Binary alloy on the three-layer bcc(100) film, with V₁, V₂, W, ε_A and ε_B

The infinite three-layer bcc(100) film consists of the integer points (x, y, z) with x ≡ y ≡ z mod 2 and z = 0, 2 (type A) or 1 (type B), with metric R² = x² + y² + z². Each site has an occupation n = 0 or 1, and H = Σ V nᵢnⱼ + Σ W nᵢnⱼnₖ, counting each pair once, with couplings labelled by symmetry class. A solute atom also costs ε_A on type A and ε_B on type B. A solute atom has n = 1, and a host atom n = 0. W acts on every image of the triangle (0,0,0), (1,1,1), (0,0,2) (4/3 per site).

class | R² | example | pairs per site
1 | 3 | (0,0,0) to (1,1,1), A–B | 8/3
2 | 4 | (0,0,0) to (2,0,0), A–A, Δz = 0 | 4/3

Bound the least energy per site E₀ at each concentration θ from 0 to 1, for (V₁, V₂, W, ε_A, ε_B) = (4, 3, 2, 2, 0), (4, 1, −1, 0, 2) and (3, 2, −1, 3, 0).

With spatial averages θ = ⟨n⟩, P = ⟨nᵢnⱼ⟩ and T = ⟨nᵢnⱼnₖ⟩, the energy per site is E = (8/3)V₁P₁ + (4/3)V₂P₂ + (4/3)WT + (2/3)ε_A θ_A + (1/3)ε_B θ_B. An inequality that holds in every state of a small cluster can be averaged over all the cluster's symmetry images. That makes it a linear constraint on these moments in any configuration, periodic or not. Below, a, b, c, … are the values on a cluster's sites, in order, and brackets give the classes of their pairs. Coexisting domains of two structures attain the chord between their points (θ, E). Kanamori's method proves a chord to be E₀ by writing E minus the chord as a sum of nonnegative terms. Overall θ = (2θ_A + θ_B)/3.

For (4, 3, 2, 2, 0), E = (4/3)θ_A + (32/3)P₁ + 4P₂ + (8/3)T. A search of periodic cells suggests these structures, with moments (θ_A, θ_B, P₁, P₂, T):
I: the pure host; (0, 0, 0, 0, 0); θ = 0, E = 0
II: host atoms on type A and solute atoms on type B; (0, 1, 0, 0, 0); θ = 1/3, E = 0
III: solute atoms on type A and host atoms on type B; (1, 0, 0, 1, 0); θ = 2/3, E = 16/3
IV: the pure solute; (1, 1, 1, 1, 1); θ = 1, E = 56/3

Chord I–II is exact, as E = (4/3)θ_A + (32/3)P₁ + 4P₂ + (8/3)T ≥ 0.
On the pair a (0,0,0), b (1,1,1) [types AB; in class 1], L₁ = ⟨(1−a)(1−b)⟩ = 1 − θ_A − θ_B + P₁ ≥ 0.
On the triangle a (0,0,0), b (2,0,0), c (1,1,1) [types AAB; ac, bc in class 1; ab in 2], the integer N = a+b+c has ⟨N⟩ = 2θ_A + θ_B and ⟨N²⟩ = 2θ_A + θ_B + 4P₁ + 2P₂, so (N−1)(N−2) ≥ 0 gives L₂ = 1 − 2θ_A − θ_B + 2P₁ + P₂ ≥ 0.
Chord II–III is exact, as E − (16θ − 16/3) = (4/3)L₁ + 4L₂ + (4/3)P₁ + (8/3)T ≥ 0.
On (0,0,0), (2,0,0) [types AA; in class 2], L₃ = ⟨(1−a)(1−b)⟩ = 1 − 2θ_A + P₂ ≥ 0.
On (0,0,0), (1,1,1), (0,0,2) [types ABA; ab, bc in class 1; abc in T], L₄ = ⟨b(1−a)(1−c)⟩ = θ_B − 2P₁ + T ≥ 0.
Chord III–IV is exact, as E − (40θ − 64/3) = 16L₁ + 4L₃ + (8/3)L₄ + (4/3)(1 − θ_A) ≥ 0.

The formation energies E − (56/3)θ are −56/9 (II) and −64/9 (III). A linear program at fixed θ also bounds E₀, starting from the range that the one-site moments leave each term alone (Fréchet's inequalities). At the θ of II and III these already give E₀ ≥ 0 and 16/3, which they attain. The L add nothing there.

For (4, 1, −1, 0, 2), E = (2/3)θ_B + (32/3)P₁ + (4/3)P₂ − (4/3)T. The candidates are:
I: θ = 0, E = 0
V: solute atoms only where 2x + 2y + z ≡ 0, 2 mod 8 (6-site cell); (1/2, 0, 0, 0, 0); θ = 1/3, E = 0
III: θ = 2/3, E = 4/3
IV: θ = 1, E = 34/3

On the sites of L₄, ⟨ab(1−c) + bc(1−a)⟩ = 2P₁ − 2T, so L₅ = P₁ − T ≥ 0.
Chord I–V is exact, as E = (4/3)L₅ + (2/3)θ_B + (28/3)P₁ + (4/3)P₂ ≥ 0.
Chord V–III is exact, as E − (4θ − 4/3) = (2/3)L₂ + (2/3)L₃ + (4/3)L₅ + 8P₁ ≥ 0.
Chord III–IV is exact, as E − (30θ − 56/3) = (28/3)L₁ + (4/3)L₃ + (4/3)L₅ + 8(1 − θ_A) ≥ 0.
The formation energies E − (34/3)θ are −34/9 (V) and −56/9 (III).

For (3, 2, −1, 3, 0), E = 2θ_A + 8P₁ + (8/3)P₂ − (4/3)T. The candidates are:
I: θ = 0, E = 0
II: θ = 1/3, E = 0
VI: host atoms only where 2x + 2y + z ≡ 0, 2 mod 8 (6-site cell); (1/2, 1, 1/2, 0, 1/2); θ = 2/3, E = 13/3
IV: θ = 1, E = 34/3

Chord I–II is exact, as E = (4/3)L₅ + 2θ_A + (20/3)P₁ + (8/3)P₂ ≥ 0.
Chord II–VI is exact, as E − (13θ − 13/3) = 2L₁ + (7/3)L₂ + (4/3)L₅ + (1/3)P₂ ≥ 0.
Chord VI–IV is exact, as E − (21θ − 29/3) = (20/3)L₁ + (8/3)L₃ + (4/3)L₅ + (1/3)(1 − θ_B) ≥ 0.
The formation energies E − (34/3)θ are −34/9 (II) and −29/9 (VI).

The searches whose results were kept took 0.6 s.